6 to 40 fermions held together by anharmonic springs in two dimensions

N identical fermions move in the two-dimensional continuum at zero total momentum, with H = Σpᵢ²/2m + Σv(rᵢⱼ) over all pairs and v(r) = r² + r⁴. Units are ħ = m = 1. They have three spin states. Bound the bottom E of the spectrum when these hold 2 + 2 + 2, 3 + 2 + 1, 9 + 8 + 3 or 15 + 14 + 11 particles.

Bounds are rounded outwards (lower ones down, upper ones up), with each boson energy in the summary rounded up. Gaps come from the printed numbers.

Pairs. At zero total momentum H is the sum over pairs of ap² + v with a = 2/N (Hall–Post), so an even pair is above that operator's lowest even level, and an odd pair above its lowest odd one. Even pairs outnumber odd ones by at most Σ(column − row) over the Young diagram whose columns are the spin populations.
Stars. H is also half the sum, over each choice of a central particle, of the others moving independently around it in ap² + v with a = 1/(N − 1) (Lévy-Leblond). They must fill its levels by Pauli's rule. Let Fₙ be the sum of the lowest n states; labels such as 1p count the levels within a partial wave. A spin state with n particles then contributes [(N − n)Fₙ + nFₙ₋₁]/2.
Upper bounds come from determinants of oscillator orbitals, the lowest being exp(−r²/2s), filled in the order x, y, xx, xy, …. With Q quanta, their internal kinetic energy is (Q + (N − 1))/2s, and their potential energy is a sum of Talmi integrals Iₖ, the means of v in the densities r²ᵏ exp(−r²/2s). As v is convex in r², any tangent α + λr² lies below it, and that solvable problem bounds E from the same side (envelope theory).

N = 2 + 2 + 2. At a = 1/3 the even and odd levels are at least 1.536 and 3.318. The diagram gives 3, so at least 6 of the 15 pairs are odd, and E ≥ 9 × 1.536 + 6 × 3.318 ≥ 33.73. At a = 1/5 the lowest states are at or above 1.141 (1s) and 2.448 (1p ×2), so E ≥ 6 F₂ + 3 F₁ = 6 × 3.589 + 3 × 1.141 ≥ 24.95. The determinant has Q = 3 and ⟨H⟩ = 4/s + (33/4)I₀ + (9/2)I₁ + (9/4)I₂. At s = 0.168, I₀, I₁, … ≈ 0.56179, 1.3494, 2.3628, so ⟨H⟩ ≈ 23.810 + 16.023 and E ≤ 39.84. The tangent at r = 0.787 has α ≈ −0.3836 and λ ≈ 2.239, so E ≥ 15α + 8√(12λ) ≥ 35.71.

N = 3 + 2 + 1. At a = 1/3 the even and odd levels are at least 1.536 and 3.318. The diagram gives 0, so on average at least 7.5 of the 15 pairs are odd, and E ≥ 7.5 × 1.536 + 7.5 × 3.318 ≥ 36.40. At a = 1/5 the lowest states are at or above 1.141 (1s) and 2.448 (1p ×2), so E ≥ 1.5 F₃ + 3.5 F₂ + 3.5 F₁ = 1.5 × 6.037 + 3.5 × 3.589 + 3.5 × 1.141 ≥ 25.61. The determinant has Q = 3 and ⟨H⟩ = 4/s + 7I₀ + 7I₁ + I₂. At s = 0.169, I₀, I₁, … ≈ 0.5665, 1.361, 2.385, so ⟨H⟩ ≈ 23.67 + 15.88 and E ≤ 39.55. The tangent at r = 0.787 has α ≈ −0.3836 and λ ≈ 2.239, so E ≥ 15α + 8√(12λ) ≥ 35.71.

N = 9 + 8 + 3. At a = 1/10 the even and odd levels are at least 0.768 and 1.631. The diagram gives −53, so on average at least 121.5 of the 190 pairs are odd, and E ≥ 68.5 × 0.768 + 121.5 × 1.631 ≥ 250.7. At a = 1/19 the lowest states are at or above 0.535 (1s), 1.128 (1p ×2), 1.767 (1d ×2), 1.819 (2s), 2.446 (1f ×2) and 2.538 (2p ×2), so E ≥ 5.5 F₉ + 10.5 F₈ + 4 F₇ + 8.5 F₃ + 1.5 F₂ = 5.5 × 15.574 + 10.5 × 13.036 + 4 × 10.590 + 8.5 × 2.791 + 1.5 × 1.663 ≥ 291.1. The determinant has Q = 33 and ⟨H⟩ = 26/s + ⟨V⟩. At s = 0.0943, ⟨H⟩ ≈ 275.72 + 187.01 and E ≤ 462.8. The tangent at r = 0.765 has α ≈ −0.34249 and λ ≈ 2.1705, so E ≥ 190α + 52√(40λ) ≥ 419.4.

N = 15 + 14 + 11. At a = 1/20 the even and odd levels are at least 0.520 and 1.095. The diagram gives −215, so on average at least 497.5 of the 780 pairs are odd, and E ≥ 282.5 × 0.520 + 497.5 × 1.095 ≥ 691.6. At a = 1/39 the lowest states are at or above 0.360 (1s), 0.752 (1p ×2), 1.170 (1d ×2), 1.199 (2s), 1.611 (1f ×2), 1.663 (2p ×2), 2.073 (1g ×2), 2.143 (2d ×2) and 2.167 (3s), so E ≥ 12.5 F₁₅ + 20.5 F₁₄ + 7 F₁₃ + 14.5 F₁₁ + 5.5 F₁₀ = 12.5 × 22.550 + 20.5 × 20.383 + 7 × 18.240 + 14.5 × 14.024 + 5.5 × 11.951 ≥ 1096.4. The determinant has Q = 100 and ⟨H⟩ = 69.5/s + ⟨V⟩. At s = 0.0681, ⟨H⟩ ≈ 1020.6 + 699.2 and E ≤ 1719.8. The tangent at r = 0.741 has α ≈ −0.3015 and λ ≈ 2.098, so E ≥ 780α + 139√(80λ) ≥ 1565.6.

Summary. The first bound puts every pair in the even level. The gap is between the best lower bound and the upper one, relative to the trial state's kinetic energy.
N | no Pauli rule | parity | stars | envelope | upper bound | gap
2 + 2 + 2 | 23.04 | 33.73 | 24.95 | 35.71 | 39.84 | 17% (envelope)
3 + 2 + 1 | 23.04 | 36.40 | 25.61 | 35.71 | 39.55 | 13% (parity)
9 + 8 + 3 | 145.9 | 250.7 | 291.1 | 419.4 | 462.8 | 16% (envelope)
15 + 14 + 11 | 405.6 | 691.6 | 1096.4 | 1565.6 | 1719.8 | 15% (envelope)
Subtracting the energy of a Gaussian state of as many bosons proves that antisymmetry costs at least 35.71 − 23.17 = 12.54 for N = 2 + 2 + 2, 36.40 − 23.17 = 13.23 for N = 3 + 2 + 1, 419.4 − 146.5 = 272.9 for N = 20 and 1565.6 − 407.1 = 1158.5 for N = 40.